Masses 1, 2 and 2 with charges 1, 3 and 3 in a 3D trap, at coupling 0.2

In the 3D continuum (ħ = 1), with no exchange symmetry imposed,
H = p₁²/2 + p₂²/4 + p₃²/4 + r₁²/2 + 3r₂²/2 + 3r₃²/2 + 0.6/r₁₂ + 0.6/r₁₃ + 1.8/r₂₃.
Bound the lowest energy E.

Final and intermediate bounds are rounded outwards (lower ones down, upper ones up), with their coefficients rounded in the safe direction. Gaps come from the printed bounds.

1. No repulsion. Dropping the positive repulsion leaves independent oscillators, so E ≥ (3/2)(1 + √6/2 + √6/2) ≥ 5.174.

2. Tangents. By convexity in r², g/r ≥ 3g/(2d) − gr²/(2d³):
d = 1.6: 0.6/r₁₂ ≥ 0.5625 − 0.147r₁₂²/2
d = 1.6: 0.6/r₁₃ ≥ 0.5625 − 0.147r₁₃²/2
d = 1.3: 1.8/r₂₃ ≥ 2.0769 − 0.820r₂₃²/2
The potential is then at least 3.2019 + Σ Kᵢⱼrᵢ·rⱼ/2, with K = [0.706, 0.147, 0.147; 0.147, 2.033, 0.82; 0.147, 0.82, 2.033].

3. A sum of squares. For symmetric B and the mass matrix M, Σ ‖(∇ⱼ + (Br)ⱼ)ψ‖²/(2mⱼ) ≥ 0 says that the kinetic energy plus r·BM⁻¹Br/2 is at least (3/2)Σ Bᵢᵢ/mᵢ. B = [0.83, 0.07, 0.07; 0.07, 1.96, 0.41; 0.07, 0.41, 1.96] leaves
K − BM⁻¹B = [0.0122, 0.00595, 0.00595; 0.00595, 0.02325, 0.0115; 0.00595, 0.0115, 0.02325],
which is diagonally dominant, hence nonnegative. Dropping it, E ≥ 3.2019 + (3/2)(0.83 + 1.96/2 + 1.96/2) ≥ 7.386.

4. A Gaussian trial state. In exp(−r·Cr/20), ⟨pᵢ²⟩ = 0.15Cᵢᵢ, and each Cartesian component has the covariance 5C⁻¹. A component of rᵢⱼ has the variance σ² = 5(C⁻¹ᵢᵢ + C⁻¹ⱼⱼ − 2C⁻¹ᵢⱼ), and ⟨1/rᵢⱼ⟩ = √(2/π)/σ. Take C = [8, 1, 1; 1, 19, 4; 1, 4, 19], whose leading minors are 8, 151, 2730, with C⁻¹ = [345, −15, −15; −15, 151, −31; −15, −31, 151]/2730.
Kinetic energy: 0.075(8 + 19/2 + 19/2) = 2.025
Trap: (15/2)(345 + 3·151 + 3·151)/2730 ≤ 3.4369
Repulsion: √(1092/π)·(0.6/√526 + 0.6/√526 + 1.8/√364) ≤ 2.7345
So E ≤ 2.025 + 3.4369 + 2.7345 ≤ 8.197.

Result: 7.386 ≤ E ≤ 8.197. The gap is 26.8% of the trial energy's rise above step 1, 3.023.

Second case. With no exchange symmetry imposed,
H = p₁²/2 + p₂²/4 + p₃²/4 + r₁²/2 + 3r₂²/2 + 3r₃²/2 + 1.5/r₁₂ + 1.5/r₁₃ + 4.5/r₂₃.

1. No repulsion. As in the last case.

2. Tangents. By convexity in r², g/r ≥ 3g/(2d) − gr²/(2d³):
d = 1.8: 1.5/r₁₂ ≥ 1.25 − 0.258r₁₂²/2
d = 2: 1.5/r₁₃ ≥ 1.125 − 0.188r₁₃²/2
d = 1.6: 4.5/r₂₃ ≥ 4.2187 − 1.099r₂₃²/2
The potential is then at least 6.5937 + Σ Kᵢⱼrᵢ·rⱼ/2, with K = [0.554, 0.258, 0.188; 0.258, 1.643, 1.099; 0.188, 1.099, 1.713].

3. A sum of squares. B = [0.72, 0.15, 0.09; 0.15, 1.67, 0.64; 0.09, 0.64, 1.72] leaves
K − BM⁻¹B = [0.0203, −0.00405, −0.0022; −0.00405, 0.02125, 0.0007; −0.0022, 0.0007, 0.0209],
which is diagonally dominant, hence nonnegative. Dropping it, E ≥ 6.5937 + (3/2)(0.72 + 1.67/2 + 1.72/2) ≥ 10.216.

4. A Gaussian trial state. Take C = [6, 2, 2; 2, 16, 7; 2, 7, 16], whose leading minors are 6, 92, 1170, with C⁻¹ = [207, −18, −18; −18, 92, −38; −18, −38, 92]/1170.
Kinetic energy: 0.075(6 + 16/2 + 16/2) = 1.65
Trap: (15/2)(207 + 3·92 + 3·92)/1170 ≤ 4.8654
Repulsion: √(468/π)·(1.5/√335 + 1.5/√335 + 4.5/√260) ≤ 5.4068
So E ≤ 1.65 + 4.8654 + 5.4068 ≤ 11.923.

Result: 10.216 ≤ E ≤ 11.923. The gap is 25.3% of the trial energy's rise above step 1, 6.749.

Third case. With no exchange symmetry imposed,
H = p₁²/2 + p₂²/4 + p₃²/4 + r₁²/2 + 3r₂²/2 + 3r₃²/2 + 3/r₁₂ + 3/r₁₃ + 9/r₂₃.

1. No repulsion. Dropping the positive repulsion leaves independent oscillators, so E ≥ (3/2)(1 + √6/2 + √6/2) ≥ 5.17.

2. Tangents. By convexity in r², g/r ≥ 3g/(2d) − gr²/(2d³):
d = 2.1: 3/r₁₂ ≥ 2.142 − 0.324r₁₂²/2
d = 2: 3/r₁₃ ≥ 2.25 − 0.375r₁₃²/2
d = 2: 9/r₂₃ ≥ 6.75 − 1.125r₂₃²/2
The potential is then at least 11.142 + Σ Kᵢⱼrᵢ·rⱼ/2, with K = [0.301, 0.324, 0.375; 0.324, 1.551, 1.125; 0.375, 1.125, 1.5].

3. A sum of squares. B = [0.48, 0.19, 0.25; 0.19, 1.59, 0.69; 0.25, 0.69, 1.54] leaves
K − BM⁻¹B = [0.0213, −0.0045, −0.00305; −0.0045, 0.0128, −0.00235; −0.00305, −0.00235, 0.01365],
which is diagonally dominant, hence nonnegative. Dropping it, E ≥ 11.142 + (3/2)(0.48 + 1.59/2 + 1.54/2) ≥ 14.20.

4. A Gaussian trial state. Take C = [5, 2, 2; 2, 15, 8; 2, 8, 15], whose leading minors are 5, 71, 749, with C⁻¹ = [161, −14, −14; −14, 71, −36; −14, −36, 71]/749.
Kinetic energy: 0.075(5 + 15/2 + 15/2) = 1.5
Trap: (15/2)(161 + 3·71 + 3·71)/749 ≤ 5.878
Repulsion: √(299.6/π)·(3/√260 + 3/√260 + 9/√214) ≤ 9.642
So E ≤ 1.5 + 5.878 + 9.642 = 17.02.

Result: 14.20 ≤ E ≤ 17.02. The gap is 23.8% of the trial energy's rise above step 1, 11.85.